Boundary terms in a cluster bound for the two-orbital Kanamori model on the dimerized chain at n = 2

Spin-½ electrons move on an infinite one-dimensional lattice with sites A and B in each cell. Each site i also has a second orbital, labelled i′. Each cell's bonds, with the far end's cell offset in brackets, are of two types:
  α (strong): A–B, with t = 1, t′ = 0.2
  β (weak): B–A(1), with t = 0.3, t′ = 0.06
Each site has two bonds.

  H = Σ_bonds [−t T_ij − t′ T_i′j′] + Σ_sites [(U/2) q_i² + (U₂/2) q_i′² + U′ q_i q_i′ − J_H(2 S_i·S_i′ + (1/2) q_i q_i′ − P_ii′)],

with T_ij = Σ_σ (c†_iσ c_jσ + h.c.), q_i = n_i − 1, S_i the spin at i and P_ij = c†_i↑ c†_i↓ c_j↓ c_j↑ + h.c. Here U = 6, U₂ = 6, U′ = 3 and J_H = 1.5. There are n = 2 electrons per site, or 4 per cell, and e is the ground-state energy per site.

Take the cluster A0 B0 A1, with sites numbered 1 to 3 in that order. Sites are named by position, so B1 is site B of cell 1. Which equalities between the means of equivalent operators raise its lower bound on e most, starting from equal weights?

Bounds are rounded outwards (lower ones down, upper ones up). Gaps and percentages come from the printed numbers.

Averaging a ground state over the lattice's symmetries keeps its energy and gives equivalent terms equal means. All sites are equivalent. So if a cluster operator h has the same total coefficient, for each type of term, as one cell of H, then 2e = ⟨h⟩, which is at least the lowest level λ of h over all sectors of particle number and Sᶻ. Particle–hole symmetry makes a chemical potential unnecessary. A cluster's means refer to the lowest state of h, or to a mixture if there are several. The cluster has the bonds α 12, β 23. Equal weights give
  h = −T_12 − 0.2 T_1′2′ − 0.3 T_23 − 0.06 T_2′3′ + 2(q_1² + q_1′² + q_2² + q_2′² + q_3² + q_3′²) + 1.5(q_1 q_1′ + q_2 q_2′ + q_3 q_3′) − 2(S_1·S_1′ + S_2·S_2′ + S_3·S_3′) + (P_11′ + P_22′ + P_33′),
and e ≥ −1.05576. The largest sector has 400 states. Some of the means that should agree are (uncertified)
  q_1² 0.096, q_2² 0.099, q_3² 0.004;
  S_1·S_1′ 0.220, S_2·S_2′ 0.219, S_3·S_3′ 0.249.

Upper bounds come from trial states. Uncorrelated sites, filled at random so as to minimize just the on-site terms, have energy −0.75. A Hartree–Fock state (local spins up to 0.50 per orbital, hardly any net spin) gives e ≤ −0.90019. Matrix-product states of bond dimension 16 and 40 give e ≤ −0.95928 and −0.95947. A gap is the distance from a lower bound to −0.95947, relative to the energy −0.75 + 0.95947 = 0.20947 gained over the uncorrelated sites.

If operators F and G are equivalent in the lattice, a multiple of F − G may be added to h, and the best one forces ⟨F⟩ = ⟨G⟩. For the five types of operator whose means disagree most, among simple ones on up to three orbitals, imposing just the most violated relation gives
  q_2² − q_3², with mean 0.095: e ≥ −0.98370;
  S_3·S_3′ − S_2·S_2′, with mean 0.030: e ≥ −1.02996;
  q_2² S_3·S_3′ − q_3² S_2·S_2′, with mean 0.024: e ≥ −0.99966;
  S_2·S_3′ − S_2′·S_3, with mean 0.019: e ≥ −1.05556;
  q_3² S_2·S_3′ − q_2² S_2′·S_3, with mean 0.007: e ≥ −1.05508.
Each step below makes such trials and keeps the best, reoptimizing all coefficients. An arrow is a translation, and ~ another symmetry.
step | F | G | their sites | ⟨F⟩, ⟨G⟩ before | both after | lower bound | its rise as a share of the starting gap
1 | q_2² | q_3² | B0 ~ A1 | 0.099, 0.004 | 0.059 | −0.98370 | 75%
2 | P_11′ | P_33′ | A0 → A1 | −0.0002, −0.054 | −0.0002 | −0.97126 | 13%
3 | S_3·S_3′ | S_2·S_2′ | A1 ~ B0 | 0.237, 0.232 | 0.234 | −0.96847 | 2.9%
4 | q_3² | q_1² | A1 → A0 | 0.053, 0.049 | 0.052 | −0.96706 | 1.5%
5 | q_2′² | q_3′² | B0 ~ A1 | 0.005, 0.0004 | 0.004 | −0.96603 | 1.1%
6 | q_2 q_2′ | q_3 q_3′ | B0 ~ A1 | −0.0003, −0.004 | −0.0002 | −0.96380 | 2.3%
7 | S_2·S_3′ | S_2′·S_3 | B0 A1 ~ B0 A1 | −0.055, −0.102 | −0.073 | −0.96339 | 0.4%

Step 7 brings in operators that h did not contain. Rounded to three decimals, the final certificate adds to h
  3.255(q_2² − q_3²) + (P_11′ − P_33′) + 2.002(S_3·S_3′ − S_2·S_2′) + 1.254(q_3² − q_1²) + 2.001(q_2′² − q_3′²) + 1.5(q_2 q_2′ − q_3 q_3′) + 0.025(S_2·S_3′ − S_2′·S_3).
With 0, 1, 2, … electrons the lowest levels are about 16.50, 8.07, 2.97, −0.46, −1.927, −1.927, −1.927, −1.927, −1.927, −0.46, 2.97, 8.07, 16.50. The proved minimum gives e ≥ −1.92715/2 ≥ −0.96358. A separate certificate, not shown, has less rounded coefficients, and its own minimum over all particle numbers gives −0.96339.

Optimizing the weights of H's terms imposes 10 relations and gives −0.96365. Whole families (on any orbitals, primed or not), with X_ij = Σ_σ (c†_iσ c_jσ + h.c.)(n_i,−σ − ½), Y_ij = Σ_σ (c†_iσ c_jσ + h.c.)(n_i,−σ − n_j,−σ)², S_ij = ½ c†_i σ c_j + h.c. (σ being the Pauli matrices) and R_kij = c†_k↑ c†_k↓ (c_i↓ c_j↑ + c_j↓ c_i↑) + h.c., add to that:
family | more relations | lower bound | share of that gap closed
+ S_i·S_j | 2 | −0.96309 | 13%
+ q_k² S_i·S_j | 12 | −0.96327 | 9.1%
+ q_i² q_j² | 4 | −0.96361 | 1.0%
+ the families on up to two orbitals together | 18 | −0.96309 | 13%
+ the families on up to three orbitals together | 50 | −0.96307 | 14%
The single families' largest mismatches at the optimized weights are S_2·S_3′ −0.055 against S_2′·S_3 −0.101; q_3² S_2·S_3′ 0.0005 against q_2² S_2′·S_3 −0.005; q_3² q_3′² 0.002 against q_1² q_1′² 0.0003.
The families q_k² T_ij, T_ij, q_i q_j, P_ij, X_ij, Y_ij, q_k T_ij, S_k·S_ij and R_kij, with 32 relations in all, gain next to nothing alone and have no row. The last row took 6 s from a warm start, and the seven chosen relations reach 99.7% of its gain over their starting point.

The gap 0.00360 of the best bound splits among the terms of H by the difference of their uncertified means:
term | coefficient per site | mean in the bound | in the best trial state | part of the gap
q_i² | 3 | 0.05125 | 0.04972 | −0.0046
q_i′² | 3 | 0.00267 | 0.00264 | −0.0001
S_i·S_i′ | −3 | 0.23523 | 0.23568 | −0.0014
T_ij on α bonds | −0.5 | 0.75717 | 0.75461 | 0.0013
T_ij on β bonds | −0.15 | 0.14264 | 0.08825 | 0.0082
T_i′j′ on β bonds | −0.03 | 0.02372 | 0.01833 | 0.0002
Three smaller terms, not listed, make up 0.00003.

Result: −0.96307 ≤ e ≤ −0.95947, a gap of 1.7%. The lower bound comes from adding the families on up to three orbitals together, by a separate certificate that is not shown. The best mean-field energy found, −0.90019, is too high by 0.05928 to 0.06288.